Lehmann's bounds on two ³B₂ levels of He₃⁴⁺ (isosceles triangle with apex angle 120°, R = 2 bohr)

Two electrons move in the continuum around fixed nuclei: He(1) and He(3) are each a distance R from He(2), at an angle of 120°, where R = 2. In atomic units Ĥ = h₁ + h₂ + 1/r₁₂, with h = −∇²/2 − 2/r_He(1) − 2/r_He(2) − 2/r_He(3). Energies omit the nuclear repulsion, 2·4/2 + 4/3.464 ≈ 5.155. The point group is C2v, with He(1) at (0, 1.73, −0.33), He(2) at (0, 0, 0.67) and He(3) at (0, −1.73, −0.33). In the sector ³B₂ (transforming like y), the levels are E₀ ≤ E₁ ≤ …, with each multiplet counted once. Enclose the lowest few together.

Energy bounds are rounded outwards (lower ones and ρ down, upper ones up), and certified gaps are rounded up. The height above E₀ and its percentage come from the printed bounds.

The states of h below −1.13 are counted by the eigenvalues above 1 of its Birman–Schwinger kernel. Expanding that in 1518 Sturmians, with a bound on the rest, shows that eigenvalue number 18 is at most 0.972, so there are only 17: 8×a₁ + 4×b₂ + 4×b₁ + a₂. Gaussian orbitals |i⟩ approximate those, and 3×b₂ + 4×a₁ + a₂ + 2×b₁ more allow for correlation. Bounds on their residuals prove h ≥ Σ eᵢ|i⟩⟨i| − 1.13(1 − P), where P projects on all 27. These are the main ones used below, with their radius about the centre of charge, their mean inverse distance from each kind of centre (which shows where they sit) and their e:

orbital | √⟨r²⟩ | ⟨1/r_He(1)⟩ | ⟨1/r_He(2)⟩ | e
1a₁ | 1.17 | 0.62 | 1.70 | −4.101
1b₂ | 1.85 | 1.15 | 0.54 | −3.595
2a₁ | 1.78 | 1.06 | 0.93 | −3.420
3a₁ | 1.8 | 0.54 | 0.64 | −2.182
2b₂ | 2.1 | 0.56 | 0.68 | −1.929
4a₁ | 2.5 | 0.41 | 0.62 | −1.788
3b₂ | 2.9 | 0.48 | 0.43 | −1.571
4b₂ | 2.9 | 0.51 | 0.37 | −1.426

Without repulsion a configuration has its bare energy, the sum of its e. A state with an electron outside P is only known to lie above −4.101 − 1.13 = −5.231, a ceiling on every bound from these orbitals. Bazley's projection restores part of the repulsion: by Cauchy–Schwarz, 1/r₁₂ is at least the operator that is (Q r₁₂ Q)⁻¹ on a set Q of configurations and 0 elsewhere, so that replacement lowers every level.

Alone in Q, a configuration is lifted by 1/⟨r₁₂⟩, which is less than its true ⟨1/r₁₂⟩, while the others stay at their bare energies. The lowest few are:

sector | configuration | bare | ⟨r₁₂⟩ | bare + 1/⟨r₁₂⟩ | ⟨1/r₁₂⟩
³B₂ | 1a₁ 1b₂ | −4.101 − 3.595 = −7.696 | 2.368 | −7.27 | 0.475
³B₂ | 1b₂ 2a₁ | −3.595 − 3.420 = −7.015 | 3.125 | −6.70 | 0.361
³B₂ | 1a₁ 2b₂ | −4.101 − 1.929 = −6.030 | 2.151 | −5.57 | 0.557
³B₂ | 1b₂ 3a₁ | −3.595 − 2.182 = −5.777 | 2.443 | −5.37 | 0.488
³B₂ | 1a₁ 3b₂ | −4.101 − 1.571 = −5.672 | 2.926 | −5.33 | 0.414
³B₂ | 1a₁ 4b₂ | −4.101 − 1.426 = −5.527 | 3.063 | −5.20 | 0.382
³B₂ | 1b₂ 4a₁ | −3.595 − 1.788 = −5.383 | 2.996 | −5.05 | 0.383

That projection supplies a ρ ≤ Eₙ. Take the lowest n Ritz functions ψ of K correlated Gaussians, with upper bounds λ and residuals r = (Ĥ − λ)ψ. If their matrix of (Ĥ − x)(Ĥ − ρ) has k negative eigenvalues, then at least k levels lie between x and ρ, so Eₙ₋ₖ > x. That is Lehmann's bound. Even with half its kinetic energy, h is certified to stay above −6.8. So with T the electrons' kinetic energy and any s > 0, Ĥ + c ≥ (T + s)/2 for c = 13.6 + s/2. Dividing the product by Ĥ + c gives a weighted bound, in which (ρ + c)μ takes the place of ‖r‖² when x is near λ, for a certified μ ≥ 2⟨r|(T + s)⁻¹|r⟩. For comparison, "one by one" estimates the gap from applying that to single functions from the top down, each taking as its ρ the better of the result for the level above and Bazley's bound on it.

³B₂ has 12·7 (a₁⊗b₂) + 6·2 (b₁⊗a₂) = 96 configurations. With Q made from the lowest orbitals:

orbitals | size of Q | E₀ ≥ | E₁ ≥ | E₂ ≥
2 | 1 | −7.274 | −7.015 | −6.030
3 | 2 | −7.267 | −6.673 | −6.030
6 | 6 | −7.260 | −6.666 | −5.672
9 | 11 | −7.258 | −6.665 | −5.672
13 | 26 | −7.254 | −6.658 | −5.556
17 | 36 | −7.253 | −6.658 | −5.554
22 | 68 | −7.248 | −6.652 | −5.540
27 | 96 | −7.247 | −6.650 | −5.538

Take n = 2, ρ = −5.538, s = 5 and c = 16.1. In brackets is each Ritz value's gap to its weighted lower bound, with both rounded outwards:

K | λ₀ | λ₁ | seconds
8 | −7.201 (0.383) | −6.597 (0.654) | 0.2
16 | −7.231 (0.106) | −6.635 (0.158) | 0.6
32 | −7.2390 (0.0159) | −6.6428 (0.0299) | 1.3
64 | −7.2401 (0.0020) | −6.6442 (0.0033) | 4.0
128 | −7.24023 (0.00024) | −6.64437 (0.00042) | 13
256 | −7.240245 (0.000028) | −6.644393 (0.000053) | 47

At K = 256, the certified gaps compare with the estimates from the matrix's diagonal alone:

level | ‖r‖²/(ρ − λ) | unweighted gap | μ(ρ + c)/(ρ − λ) | weighted gap | one by one
E₀ | 0.112/1.702245 ≈ 0.066 | 0.067 | 4.27×10⁻⁶·10.562/1.702245 ≈ 2.6×10⁻⁵ | 0.000028 | 6.8×10⁻⁵
E₁ | 0.124/1.106393 ≈ 0.11 | 0.12 | 5.51×10⁻⁶·10.562/1.106393 ≈ 5.3×10⁻⁵ | 0.000053 | 5.3×10⁻⁵

level | leading configurations (uncertified) | best enclosure | height above E₀
E₀ | 1a₁ 1b₂ 97% | [−7.240273, −7.240245] | —
E₁ | 1b₂ 2a₁ 97% | [−6.644446, −6.644393] | [0.595799, 0.595880] (±0.0068%)